Choosing moments to bound the energy of a C₁₄H₁₂ hydrocarbon with two hexagons in the Hubbard model

The molecule is C₁₄H₁₂, with the SMILES C=C1C=CC2=C(C1=C)C(=C)C(=C)C=C2. Its 14 carbons, numbered in that order, have one π orbital each, and the 15 bonds are 1–2–…–8, 9–10, 11–12, 13–14, 2–7, 5–14, 6–9, 9–11 and 11–13. The Hamiltonian is H = −t Σ hᵢⱼ + U Σ nᵢ↑nᵢ↓, where hᵢⱼ = Σσ (c†ᵢσ cⱼσ + h.c.) hops along a bond. Here t = 1 and U = 2, so energies are in units of t.

E₀ is the lowest energy of this finite lattice model with 14 π electrons. Which of 10 families of constraints raise a lower bound on it most?

Bounds are rounded outwards (lower ones down, upper ones up), and in the table of candidates, shares between 1.5% and 2% are rounded down. Unless stated otherwise, gaps and percentages come from the printed numbers.

The Hückel levels are ±2.447, ±1.932, ±1.530, ±1.275, ±1, ±0.518 and ±0.209, so 14 free electrons close a shell below a gap of 0.418, at a total of −17.82. With the interaction, the best determinant found, which breaks spin symmetry with |n↑ − n↓| up to 0.65, gives E₀ ≤ −11.115, and a matrix-product state of bond dimension 200 gives E₀ ≤ −12.011. Their difference, 0.896, serves as the correlation energy.

A ground state makes the matrix ⟨A†B⟩ positive semidefinite for A, B in any list of operators, and has ⟨A†(Σnᵢ − 14)⟩ = 0, so the least ⟨H⟩ under these conditions is a lower bound. The first list has 1, cᵢσ, nᵢ, nᵢ↑nᵢ↓, cᵢ↑cᵢ↓, the spins Sᵢ and their adjoints. Averaging over spin rotations, particle–hole conjugation and the symmetry (1↔12, 2↔11, 3↔13, 4↔14, 7↔9, 8↔10) leaves 229 unknown moments, and the bound is −17.823, which up to rounding is no better than dropping the interaction. No state has the optimal moments found. They make atom 2 empty, single and double with probabilities p₀ = 0.000, p₁ = 1.000 and p₂ = 0.000, for which Cauchy–Schwarz limits √(⟨h₁₂⟩² + ⟨h₂₃⟩² + ⟨h₂₇⟩²) to √(8p₁)(√p₀ + √p₂) = 0.00, yet they have √(1.568² + 0.931² + 0.770²) = 1.98.

At atom 2 the equations of motion are
  [c₂↑, H] = −c₁↑ − c₃↑ − c₇↑ + 2n₂↓c₂↑,
  [n₂↓c₂↑, H] = 2n₂↓c₂↑ − (n₂↓c₁↑ − S⁻₂c₁↓ + c†₁↓c₂↑c₂↓) − (n₂↓c₃↑ − S⁻₂c₃↓ + c†₃↓c₂↑c₂↓) − (n₂↓c₇↑ − S⁻₂c₇↓ + c†₇↓c₂↑c₂↓).
They suggest some of these 10 candidates, each taken together with adjoints, spin-rotated images and i ↔ j:
- Hubbard operators: nᵢ↓cᵢ↑ on the 14 atoms
- bond hops: c†ᵢσ cⱼσ′ on the 15 bonds
- bond pairs: cᵢσ cⱼσ′ on the 15 bonds
- spin-dressed electrons: Sᶻᵢcⱼ↑ + S⁻ᵢcⱼ↓ on the 15 bonds
- pair-dressed holes: c†ⱼ↓cᵢ↑cᵢ↓ on the 15 bonds
- spin-3/2 operators: S⁺ᵢcⱼ↓ on the 15 bonds
- spin-dressed Hubbard operators: Sᶻᵢ(nⱼ↓ − ½)cⱼ↑ + S⁻ᵢ(nⱼ↑ − ½)cⱼ↓ on the 15 bonds
- distant spin dressings: Sᶻᵢcₖ↑ + S⁻ᵢcₖ↓ on the 22 pairs i, k two bonds apart
- distant charge dressings: nᵢcₖ↑ on the 22 pairs i, k two bonds apart
- two-site density matrices: ρ ⪰ 0 on the 15 bonds

Each round tries every candidate left. The table gives the share of the remaining gap that it closes, and the best is kept. A row ends when its family is kept, and too large means over 3500 moments. We stop after six rounds. Figures for sets whose bounds aren't printed use unrounded values.

candidate | round 1 | round 2 | round 3 | round 4 | round 5 | round 6
Hubbard operators | 88%
bond hops | 75% | 0% | 7% | 3% | 1.9% | too large
bond pairs | 42% | 0% | 0% | 0% | 0% | too large
spin-dressed electrons | 0% | 54%
pair-dressed holes | 48% | 8% | 7% | 4% | 3% | too large
spin-3/2 operators | 0% | 0% | 11% | 0% | 0% | too large
spin-dressed Hubbard operators | 0% | 21% | 24% | 26%
distant spin dressings | 0% | 37% | 42%
distant charge dressings | 0% | 9% | 6% | 3% | 5%
two-site density matrices | 33% | 0% | 0% | 0% | 2% | 2%

round | added | moments | largest block | seconds for the kept set | E₀ ≥ | gap/correlation energy
1 | Hubbard operators | 296 | 16 | 0.1 | −12.705 | 77%
2 | spin-dressed electrons | 571 | 32 | 0.4 | −12.329 | 35%
3 | distant spin dressings | 1338 | 54 | 2.5 | −12.194 | 20%
4 | spin-dressed Hubbard operators | 2017 | 70 | 6.1 | −12.146 | 15%
5 | distant charge dressings | 3486 | 92 | 29 | −12.139 | 14%
6 | two-site density matrices | 3486 | 92 | 30 | −12.136 | 14%

The spin-dressed electrons work together with the Hubbard operators: they raise the bound by under 0.001 in round 1, but by 0.376 in round 2. Once the Hubbard operators are in, the gain from bond hops falls from 4.378 to under 0.001. Leaving one family out of the final set multiplies its gap by 11 (Hubbard operators), 1.95 (spin-dressed electrons), 1.68 (distant spin dressings), 1.42 (spin-dressed Hubbard operators), 1.06 (distant charge dressings) and 1.02 (two-site density matrices).

Here are some uncertified moments of the optima found, beside the symmetry-averaged trial state's. Spin correlations are left out where the energy needn't fix them yet.

moment | round 1 | round 2 | round 6 | trial state
⟨n₁↑n₁↓⟩ | 0.092 | 0.114 | 0.122 | 0.131
⟨n₂↑n₂↓⟩ | 0.167 | 0.179 | 0.185 | 0.186
⟨n₃↑n₃↓⟩ | 0.139 | 0.155 | 0.166 | 0.171
⟨n₄↑n₄↓⟩ | 0.143 | 0.160 | 0.167 | 0.173
⟨n₅↑n₅↓⟩ | 0.160 | 0.178 | 0.185 | 0.193
⟨n₆↑n₆↓⟩ | 0.146 | 0.167 | 0.183 | 0.188
⟨n₇↑n₇↓⟩ | 0.166 | 0.177 | 0.185 | 0.186
⟨h₁₂⟩ | 1.333 | 1.366 | 1.371 | 1.404
⟨h₂₃⟩ | 0.975 | 0.944 | 0.932 | 0.894
⟨h₂₇⟩ | 0.807 | 0.796 | 0.797 | 0.787
⟨h₃₄⟩ | 1.351 | 1.398 | 1.431 | 1.466
⟨h₄₅⟩ | 1.007 | 0.982 | 0.954 | 0.928
⟨h₅₆⟩ | 1.030 | 1.095 | 1.138 | 1.195
⟨h₆₇⟩ | 0.917 | 0.899 | 0.896 | 0.855
⟨S₁·S₂⟩ | – | −0.342 | −0.326 | −0.334
⟨S₂·S₃⟩ | – | −0.182 | −0.141 | −0.122
⟨S₂·S₇⟩ | – | −0.128 | −0.094 | −0.094
⟨S₃·S₄⟩ | – | −0.352 | −0.341 | −0.341
⟨S₄·S₅⟩ | – | −0.185 | −0.151 | −0.128
⟨S₅·S₆⟩ | – | −0.231 | −0.209 | −0.214

With the multipliers checked in interval arithmetic, the families kept give −12.136 ≤ E₀ ≤ −12.011. For other values of U, here is the bracket with the first list and Hubbard operators, and the share of it that one more family closes.

U | 1 | 4 | 8 | 16
E₀ ≤ | −14.623 | −8.296 | −4.742 | −2.469
E₀ ≥ | −14.879 | −9.659 | −6.289 | −3.549
bond hops | 0% | 0.2% | 1% | 1%
bond pairs | 0% | 0% | 0% | 0%
spin-dressed electrons | 51% | 53% | 54% | 57%
pair-dressed holes | 11% | 6% | 5% | 2%
spin-3/2 operators | 0% | 0% | 0% | 0%
spin-dressed Hubbard operators | 19% | 26% | 45% | 59%
distant spin dressings | 42% | 28% | 20% | 11%
distant charge dressings | 15% | 4% | 1% | 0.2%
two-site density matrices | 0% | 0% | 0% | 0%